Ising model on the square bilayer, with J₁, J₁′, J₂, W₁, W₂ and h

The infinite square bilayer consists of the integer points (x, y, z) with z = 0 or 1, with metric R² = x² + y² + z². Each site has a spin σ = ±1, and H = Σ J σᵢσⱼ + Σ W σᵢσⱼσₖ − Σ h σᵢ, counting each pair once, with couplings labelled by symmetry class. W₁ acts on every image of the right triangle (0,0,0), (1,0,0), (0,0,1) (4 per site). W₂ acts on every image of the right triangle (0,0,0), (1,0,0), (0,1,0) (4 per site).

class | R² | example | pairs per site
1 | 1 | (0,0,0) to (1,0,0), Δz = 0 | 2
1′ | 1 | (0,0,0) to (0,0,1), Δz = ±1 | 1/2
2 | 2 | (0,0,0) to (1,0,1), Δz = ±1 | 2

Bound the ground-state energy per site, E₀, for (J₁, J₁′, J₂, W₁, W₂, h) = (3, −1, 1, 1, 1, 13), (3, 3, 1, 1, 1, 2) and (10, −6, −5, 5, −5, 24).

With spatial averages M = ⟨σ⟩, C = ⟨σᵢσⱼ⟩ and T = ⟨σᵢσⱼσₖ⟩, the energy per site is E = 2J₁C₁ + (1/2)J₁′C₁′ + 2J₂C₂ + 4W₁T₁ + 4W₂T₂ − hM. An inequality that holds in every state of a small cluster can be averaged over all the cluster's symmetry images. That makes it a linear constraint on these moments in any configuration, periodic or not. Below, a, b, c, … are the values on a cluster's sites, in order, and brackets give the classes of their pairs. Each step adds a constraint that the last optimum violates, and minimizes E again. The steps were picked from a wider search, with the final certificate known.

For (3, −1, 1, 1, 1, 13), E = −13M + 6C₁ − (1/2)C₁′ + 2C₂ + 4T₁ + 4T₂. Term by term, E ≥ −59/2 at the moments (M, C₁, C₁′, C₂, T₁, T₂) = (1, −1, 1, −1, −1, −1).
On the pair a (0,0,0), b (1,0,0) [in class 1], L₁ = ⟨(1−a)(1−b)⟩ = 1 − 2M + C₁ ≥ 0. It was −2 at the last optimum; now linear programming gives E ≥ −35/2 at (1, 1, 1, −1, −1, −1).
On (0,0,0), (1,0,1) [in class 2], L₂ = ⟨(1−a)(1−b)⟩ = 1 − 2M + C₂ ≥ 0. It was −2; now E ≥ −33/2 at (0, −1, 1, −1, −1, −1).
On the right triangle a (0,0,0), b (1,0,0), c (0,1,0), add these lines, whose means follow the arrows:
  b + c → 2M
  ab + ac → 2C₁
  2abc → 2T₂
Over 2³ states the least sum is −2, so L₃ = 1 + M + C₁ + T₂ ≥ 0. It was −1; now E ≥ −31/2 at (1/3, −1/3, 1, −1/3, −1, −1).
On (0,0,0), (1,0,0), (0,0,1) [ab in class 1; ac in 1′; bc in 2; abc in T₁], L₄ = ⟨(1+a)(1−b)(1−c)⟩ = 1 − M − C₁ − C₁′ + C₂ + T₁ ≥ 0. It was −4/3; now E ≥ −89/6 at (1/3, −1/3, −1/3, −1/3, −1, −1).
On the square a (0,0,0), b (1,0,0), c (0,0,1), d (1,0,1) [ab, cd in 1; ac, bd in 1′; ad, bc in 2], ⟨(a+b+c+d−1)²⟩ = 5 − 8M + 4C₁ + 4C₁′ + 4C₂ ≥ 1, as the sum is odd, so L₅ = 1 − 2M + C₁ + C₁′ + C₂ ≥ 0. It was −2/3; now E ≥ −43/3 at (1/3, −1/3, 0, 0, −1, −1).
On the sites of L₄, L₆ = ⟨(1−a)(1−b)(1+c)⟩ = 1 − M + C₁ − C₁′ − C₂ + T₁ ≥ 0. It was −2/3; now E ≥ −25/2 at (1, 1, −1, 1, −1, −1).
On (0,0,0), (0,0,1) [in class 1′], L₇ = ⟨(1−a)(1−b)⟩ = 1 − 2M + C₁′ ≥ 0. It was −2, but (1/2, 0, 0, 0, −1/2, −1) still reaches −25/2.
On the square a (0,0,0), b (1,0,0), c (0,1,0), d (1,1,0), add:
  ab + ac + bd + cd → 4C₁
  2(abc + abd + acd + bcd) → 8T₂
Over 2⁴ states the least sum is −4, so L₈ = 1 + C₁ + 2T₂ ≥ 0. It was −1; now E ≥ −21/2 at (1/2, 0, 0, 0, −1/2, −1/2).
The certificate is E + 21/2 = L₁ + (7/4)L₄ + (5/2)L₅ + (9/4)L₆ + L₇ + 2L₈, in which no term is negative. From above, a search of periodic cells suggests σ = −1 only at (0,0,0), (1,1,1), with periods (2,0,0), (0,2,0) (8-site cell). Per cell 8 of 16, 2 of 4 and 8 of 16 pairs are antiparallel, which matches the optimum, so E₀ = −21/2.
Relative to the ordering energy (a uniformly random configuration’s energy minus this one’s), 21/2, the gap went 181%, 67%, 57%, 48%, 41%, 37%, 19%, 19%, 0, and dropping one constraint reopens it to 6.8% (L₄), 16% (L₅), 12% (L₆), 19% (L₇) or 19% (L₈). Dropping just L₁ costs nothing. For general couplings the multipliers are (h − J₁′ − 12W₁)/2 on L₁, (4J₂ + 4W₁ + 4W₂ + h − 4J₁ − J₁′)/8 on L₄, (4J₁ + J₁′ + 4J₂ + 12W₁ − 4W₂ − h)/4 on L₅, (4J₁ + J₁′ − 4J₂ + 28W₁ − 4W₂ − h)/8 on L₆, (J₁′ + 4W₁ + 4W₂ + h − 4J₁ − 4J₂)/4 on L₇ and 2W₂ on L₈. Varying W₂ alone, the proof holds for 0 ≤ W₂ ≤ 7/2. Below 0 the structure is beaten by σ = −1 only at (0,0,1), with periods (1,1,0), (1,−1,0) (4-site cell), with moments (1/2, 0, 0, 0, −1/2, 1/2).

For (3, 3, 1, 1, 1, 2), E = −2M + 6C₁ + (3/2)C₁′ + 2C₂ + 4T₁ + 4T₂. With L₁ to L₈, E ≥ −137/14 at (−1/7, −5/7, 1/7, −5/7, −1, −1/7).
On (0,0,0), (1,0,0), (0,0,1) [ab in 1; ac in 1′; bc in 2], (a+b+c)² ≥ 1 gives L₉ = 1 + C₁ + C₁′ + C₂ ≥ 0. It was −2/7; now E ≥ −9 at (0, −1/2, 0, −1/2, −1, −1/4).
On the square a (0,0,0), b (1,0,0), c (0,0,1), d (1,0,1), add:
  a + b + c + d → 4M
  2(ab + cd) → 4C₁
  2(ac + bd) → 4C₁′
  2(ad + bc) → 4C₂
  3(abc + abd + acd + bcd) → 12T₁
Over 2⁴ states the least sum is −4, so L₁₀ = 1 + M + C₁ + C₁′ + C₂ + 3T₁ ≥ 0. It was −3; now E ≥ −13/2 at (0, −1, 1, −1, 0, 0).
The certificate is E + 13/2 = (4/3)L₅ + (1/2)L₆ + 2L₈ + (7/6)L₁₀ + (1 + C₁) + (1/2)(1 − C₁′). Take σ = −1 only where x + y ≡ 0 mod 2 (4-site cell). Per cell 8 of 8, 0 of 2 and 8 of 8 pairs are antiparallel, which matches the optimum, so E₀ = −13/2.
Relative to the ordering energy, 13/2, the gap went 51%, 38%, 0, and dropping one constraint reopens it to 26% (L₈) or 38% (L₁₀). Dropping just L₅ or L₆ costs nothing. The simpler choice of σ = −1 only where z ≡ 0 mod 2 (2-site cell) has moments (0, 1, −1, −1, 0, 0), so the certificate's nonzero terms are L₆ = 4, L₈ = 2, 1 + C₁ = 2 and 1 − C₁′ = 2, and it lies (1/2)·4 + 2·2 + 2 + (1/2)·2 = 9 above the lower bound.

For (10, −6, −5, 5, −5, 24), E = −24M + 20C₁ − 3C₁′ − 10C₂ + 20T₁ − 20T₂. With L₁ to L₁₀, E ≥ −47 at (0, −1, −1, 1, 0, 1).
On the sites of L₃, add:
  −(b + c) → −2M
  ab + ac → 2C₁
  −2abc → −2T₂
Over 2³ states the least sum is −2, so L₁₁ = 1 − M + C₁ − T₂ ≥ 0. It was −1; now E ≥ −41 at (1/5, 1/5, −3/5, 1, −3/5, 1).
On the sites of L₄, L₁₂ = ⟨(1−a)(1+b)(1−c)⟩ = 1 − M − C₁ + C₁′ − C₂ + T₁ ≥ 0. It was −8/5; now E ≥ −177/5 at (1/5, 1/5, 1/5, 1/5, −3/5, 1).
On the tetrahedron a (0,0,0), b (1,0,0), c (0,1,0), d (0,0,1), add:
  −(bd + cd) → −2C₂
  abd + acd → 2T₁
  −2abc → −2T₂
Over 2⁴ states the least sum is −2, so L₁₃ = 1 − C₂ + T₁ − T₂ ≥ 0. It was −4/5; now E ≥ −32 at (1/2, 0, 0, 0, −1/2, 1/2).
The certificate is E + 32 = (5/4)L₄ + (25/4)L₆ + (15/8)L₁₀ + (63/4)L₁₁ + (21/8)L₁₂ + (17/4)L₁₃. Take σ = −1 only at (0,0,1), with periods (1,1,0), (1,−1,0) (4-site cell). Per cell 4 of 8, 1 of 2 and 4 of 8 pairs are antiparallel, which matches the optimum, so E₀ = −32.
Relative to the ordering energy, 32, the gap went 47%, 28%, 11%, 0, and dropping one constraint reopens it to 19% (L₆), 9.4% (L₁₀), 25% (L₁₁) or 11% (L₁₃). Dropping just L₄ or L₁₂ costs nothing. As C₁′ = −(1/4)L₄ − (1/4)L₆ + (1/8)L₁₀ + (1/4)L₁₁ + (3/8)L₁₂ − (1/4)L₁₃, any configuration within ε of E₀ has −(1/5)ε ≤ C₁′ ≤ (1/7)ε.

The searches whose results were kept took 0.8 s.